Effective mass along ∇y from the ground state's density, in an oblique lattice with plane group p1

In the infinite continuum, H = −∇² + (∇²√ρ)/√ρ has ground state √ρ, where

ρ = 1 − 0.25 C₁ + 0.25 C₂ + 0.15 C₃
C₁ = sin x
C₂ = cos y
C₃ = cos(x − y)

The coordinates are the phases of the reciprocal basis vectors, in which ∇² = ∂x² + 0.5∂x∂y + 1.25∂y². For small k along ∇y the lowest band is φ|k|². Bound φ = m/m*, which is also a mean-field condensate's superfluid fraction at this density.

Bounds are rounded outwards (lower ones down, upper ones up). Percentages come from the printed numbers.

For periodic u, the state √ρ exp(iκ(y + u)) has energy κ²J, where J = ⟨ρ|∇(y + u)|²⟩ is a mean over the cell. The best u is exact to order κ², so φ = min J/1.25. Subdividing the cell proves 0.43 ≤ ρ ≤ 1.57, so φ ≥ 0.43. By Cauchy–Schwarz, any conserved current also gives a lower bound. A uniform one gives φ ≥ 1/⟨1/ρ⟩ ≥ 0.91. At fixed y, ρ averages to 1 + 0.25 cos y, so the best u(y) gives the harmonic mean of that, φ ≤ 0.969.

Any u has a residual r = ∇·ρ∇(y + u), and correcting it would lower J by exactly ⟨r (−∇·ρ∇)⁻¹ r⟩. Replacing ρ there by its extremes puts the minimum between J − R/0.43 and J − R/1.57, where R = ⟨r (−∇²)⁻¹ r⟩. These twelve waves are needed, with −∇²f = tf:

wave | t | mean square
f₁ = cos x | 1 | 1/2
f₂ = sin y | 1.25 | 1/2
f₃ = sin(x − y) | 1.75 | 1/2
f₄ = sin x | 1 | 1/2
f₅ = cos y | 1.25 | 1/2
f₆ = cos(x − y) | 1.75 | 1/2
f₇ = cos(x + y) | 2.75 | 1/2
f₈ = sin 2x | 4 | 1/2
f₉ = cos(2x − y) | 4.25 | 1/2
f₁₀ = sin(x − 2y) | 5 | 1/2
f₁₁ = sin 2y | 5 | 1/2
f₁₂ = sin(2x − 2y) | 7 | 1/2

∇y·∇C₁ = 0.25 f₁, ∇y·∇C₂ = −1.25 f₂ and ∇y·∇C₃ = f₃. So u = 0 has r = −0.0625 f₁ − 0.3125 f₂ + 0.15 f₃ and R = 0.0625²×(1/2)/1 + 0.3125²×(1/2)/1.25 + 0.15²×(1/2)/1.75 ≈ 0.04744, giving 0.911 ≤ φ ≤ 0.976. Next vary u in f₁, f₂ and f₃.

−∇·(C₁∇f₁) = f₈
−∇·(C₂∇f₁) = (3/8) f₆ + (5/8) f₇
−∇·(C₃∇f₁) = (1/8) f₅ + (7/8) f₉
−∇·(C₁∇f₂) = (1/2) f₆ − (3/4) f₇
−∇·(C₂∇f₂) = (5/4) f₁₁
−∇·(C₃∇f₂) = (1/8) f₄ − (9/8) f₁₀
−∇·(C₁∇f₃) = (1/2) f₅ − (5/4) f₉
−∇·(C₂∇f₃) = (3/8) f₄ + (11/8) f₁₀
−∇·(C₃∇f₃) = (7/4) f₁₂

With coefficients c₁, c₂ and c₃, J = 1.25 + 0.0625 c₁ + 0.3125 c₂ − 0.15 c₃ + 0.5 c₁² + 0.625 c₂² + 0.875 c₃². Near its minimum, u = −0.06 f₁ − 0.25 f₂ + 0.09 f₃ has J ≈ 1.20258 and
r = −0.0025 f₁ − 0.0075 f₃ − 0.00375 f₄ + 0.012375 f₅ − 0.025625 f₆ + 0.05625 f₇ − 0.015 f₈ − 0.02025 f₉ − 0.073125 f₁₀ + 0.078125 f₁₁ − 0.023625 f₁₂.
Then R ≈ 0.00211 (its largest parts being 29% from f₁₁, 27% from f₇ and 25% from f₁₀), so 0.9581 ≤ φ ≤ 0.9610. The best u has the symmetry of ∇y·∇ρ, and all such waves up to a cutoff give:

symmetrized waves in u | J/1.25 ≤ | φ ≥ | φ ≤ | width/(1 − φ) | time
6 with t ≤ 1.75 | 0.9619 | 0.9584 | 0.9610 | 6.5% | 0.8 ms
16 with t ≤ 5 | 0.96032 | 0.96004 | 0.96025 | 0.53% | 0.6 ms
38 with t ≤ 12.25 | 0.9601820 | 0.9601733 | 0.9601797 | 0.016% | 0.9 ms
86 with t ≤ 29.75 | 0.96017757 | 0.96017742 | 0.96017753 | 0.00028% | 2 ms

So 1.04147406 ≤ m*/m ≤ 1.04147419. Second order in ρ − 1 gives 1 − 0.04744/1.25, which is provably too high, by about 4.7% of 1 − φ. Along ∇x, φ lies in [0.9619, 0.9620], so that direction is lighter.

Changing the modulation gives:

ρ | second order | certified φ
1 − 0.125 C₁ + 0.125 C₂ + 0.075 C₃ | 0.9905 | [0.9904, 0.9905]
1 + 0.25 C₂ + 0.15 C₃ | 0.9636 | [0.9626, 0.9627]
1 − 0.25 C₁ + 0.15 C₃ | 0.9933 | [0.9931, 0.9932]
1 − 0.25 C₁ + 0.25 C₂ | 0.9672 | [0.9659, 0.9660]